Counting the bound states of a sech-type well on the line

(a) A particle on the line has H = −d²/dx² + V with V = −12 sech²x − 2 sech⁶x (ħ²/2m = 1). How many levels E₀ < E₁ < … lie below the continuum among even states? Also enclose the highest of them.
(b) As in (a), with V = −12 sech²x − 4 sech⁶x.

Bounds are rounded outwards (lower ones down, upper ones up). Gaps and percentages come from the rounded numbers as printed.

(a) All levels below are those among even states. Put y = sech²x ∈ (0, 1], so that y′ = −2y tanh x, tanh²x = 1 − y and V = −12y − 2y³. The continuum starts at 0, which is also the min–max value of any level that doesn't exist.

The Pöschl–Teller potential V₀ = −20y has levels eₙ = −(4 − 2n)² for n < 2, and a continuum from 0. Since
  V − V₀ = 8y − 2y³ = y(1 − y)(2 + 2y) + 6y ≥ 0
min–max gives E₂ ≥ 0. So there are at most two levels among even states.

Take φ = sech x and the orthogonal χ = (y − 2/3)φ. Matrix elements are taken as (g, Hh) = ∫(g′h′ + Vgh). Averaging over the normalized φ², ⟨yⁿ⁺¹⟩/⟨yⁿ⟩ = 2(n + 1)/(2n + 3), so ⟨y⟩ = 2/3, ⟨y²⟩ = 8/15, ⟨y³⟩ = 16/35, ⟨y⁴⟩ = 128/315 and ⟨y⁵⟩ = 256/693. Then
  (φ, Hφ) = ⟨1 − 13y − 2y³⟩ = 1 − 26/3 − 32/35 = −901/105
  (φ, Hχ) = ⟨−2/3 + 35y/3 − 15y² + 4y³/3 − 2y⁴⟩ = −2/3 + 70/9 − 8 + 64/105 − 256/315 = −344/315
  (χ, Hχ) = ⟨4/9 − 88y/9 + 29y² − 197y³/9 + 8y⁴/3 − 2y⁵⟩ = 4/9 − 176/27 + 232/15 − 3152/315 + 1024/945 − 512/693 = −932/3465
  ‖χ‖² = ⟨4/9 − 4y/3 + y²⟩ = 4/9 − 8/9 + 8/15 = 4/45
The Ritz values solve (E + 901/105)(E + 233/77) = 29584/2205, so E₀ ≤ −6703/1155 − √((3208/1155)² + 29584/2205) < −10.400 and E₁ ≤ −6703/1155 + √((3208/1155)² + 29584/2205) < −1.206. That is below 0, so the count among even states is exactly two.

The Pöschl–Teller potential V₀ = −8774y/625 has levels eₙ = −(82/25 − 2n)² for n < 41/25, and a continuum from 0. Since
  V − V₀ = 1274y/625 − 2y³ = y(1 − y)(2 + 2y) + 24y/625 ≥ 0
min–max gives E₁ ≥ −1024/625.

So −1.639 ≤ E₁ ≤ −1.206, a gap of 35% of its binding energy. Numerically (uncertified) E₁ ≈ −1.2282. On the same scale the lower bound misses it by 33%, and the upper by 1.8%.

(b) Put y = sech²x ∈ (0, 1], so that y′ = −2y tanh x, tanh²x = 1 − y and V = −12y − 4y³.

The Pöschl–Teller potential V₀ = −20y has levels eₙ = −(4 − 2n)² for n < 2, and a continuum from 0. Since
  V − V₀ = 8y − 4y³ = y(1 − y)(4 + 4y) + 4y ≥ 0
min–max gives E₂ ≥ 0. So there are at most two levels among even states.

Take φ = (sech x)^(3/2) and the orthogonal χ = (y − 3/4)φ. Averaging over the normalized φ², ⟨yⁿ⁺¹⟩/⟨yⁿ⟩ = (2n + 3)/(2(n + 2)), so ⟨y⟩ = 3/4, ⟨y²⟩ = 5/8, ⟨y³⟩ = 35/64, ⟨y⁴⟩ = 63/128 and ⟨y⁵⟩ = 231/512. Then
  (φ, Hφ) = ⟨9/4 − 57y/4 − 4y³⟩ = 9/4 − 171/16 − 35/16 = −85/8
  (φ, Hχ) = ⟨−27/16 + 255y/16 − 69y²/4 + 3y³ − 4y⁴⟩ = −27/16 + 765/64 − 345/32 + 105/64 − 63/32 = −27/32
  (χ, Hχ) = ⟨81/64 − 1017y/64 + 305y²/8 − 53y³/2 + 6y⁴ − 4y⁵⟩ = 81/64 − 3051/256 + 1525/64 − 1855/128 + 189/64 − 231/128 = −43/256
  ‖χ‖² = ⟨9/16 − 3y/2 + y²⟩ = 9/16 − 9/8 + 5/8 = 1/16
The Ritz values solve (E + 85/8)(E + 43/16) = 729/64, so E₀ ≤ −213/32 − √((127/32)² + 729/64) < −11.866 and E₁ ≤ −213/32 + √((127/32)² + 729/64) < −1.446. That is below 0, so the count among even states is exactly two.

The Pöschl–Teller potential V₀ = −4161y/256 has levels eₙ = −(57/16 − 2n)² for n < 57/32, and a continuum from 0. Since
  V − V₀ = 1089y/256 − 4y³ = y(1 − y)(4 + 4y) + 65y/256 ≥ 0
min–max gives E₁ ≥ −625/256.

So −2.442 ≤ E₁ ≤ −1.446, a gap of 68% of its binding energy. Numerically (uncertified) E₁ ≈ −1.4721. On the same scale the lower bound misses it by 66%, and the upper by 1.8%.